The saturation field of the spin-1 Heisenberg double sawtooth chain

Each cell n ∈ ℤ has spins aₙ, bₙ and cₙ of length 1 (ħ = 1), and

H = H₀ − h Sᶻ_total, with H₀ = Σₙ [aₙ·bₙ + aₙ·cₙ + bₙ·aₙ₊₁ + cₙ·aₙ₊₁ + 0.5 aₙ·aₙ₊₁].

Bracket h_sat, the least h at which the polarized state is a ground state.

Upper bounds are rounded up, after adding a tiny safety margin.

The polarized state has ⟨H₀⟩ = 4 × 1 + 0.5 × 1 = 4.5 per cell. A magnon (one spin lowered by a step) of momentum k costs an eigenvalue of h + T, where the Hermitian matrix T has

T_aa = −5 + cos k, T_bb = −2, T_cc = −2, T_ab = 1 + e^(−ik), T_ac = 1 + e^(−ik), T_bc = 0.

With u = cos k, det(h + T) = (h − 6)(h − 2)(h + u − 1). The largest root in h is the same at every k (a flat band). Below it a magnon lowers the energy, so h_sat ≥ h₁ = 6.

For each spin let ν = s − Sᶻ and β = S⁺/√(2s). Then, summing the quadratic form over sites, H = const + β†(h + T)β + V, with

V = Σₙ [ν(aₙ)ν(bₙ) + ν(aₙ)ν(cₙ) + ν(bₙ)ν(aₙ₊₁) + ν(cₙ)ν(aₙ₊₁) + 0.5 ν(aₙ)ν(aₙ₊₁) + (h − 5) ν(aₙ)(ν(aₙ) − 1)/2 + (h − 2) ν(bₙ)(ν(bₙ) − 1)/2 + (h − 2) ν(cₙ)(ν(cₙ) − 1)/2].

At h = 6, with |A|² = A†A, β†(h + T)β = Σₙ [(1/8) |a⁺ₙ + 4b⁺ₙ + a⁺ₙ₊₁|² + (1/8) |a⁺ₙ + 4c⁺ₙ + a⁺ₙ₊₁|²]. Every part is nonnegative at h₁, so h_sat = h₁ exactly.

For comparison, H is the sum of the translates of

K = a₁·b₁ + a₁·c₁ + b₁·a₂ + c₁·a₂ + (1/2) a₁·a₂ − h[(1/2) (aᶻ₁ + aᶻ₂) + bᶻ₁ + cᶻ₁],

whose polarized state lies below all its states with 1, 2, 3 and 4 magnons beyond h ≈ 6.00000, 5.500, 4.962 and 4.406 respectively (no larger number needs more than the highest of these), so h_sat ≤ 6.00001.

With coupling g on aₙ·aₙ₊₁, the cluster c₁…b₃ confirms each h₁ as h_sat to 0.00001:

g | h₁ | reached at
−0.5 | 6 | k = 0
0.25 | 6 | k = 0
0.75 | 7 | k = π
1 | 8 | k = π
1.5 | 10 | k = π
2 | 12 | k = π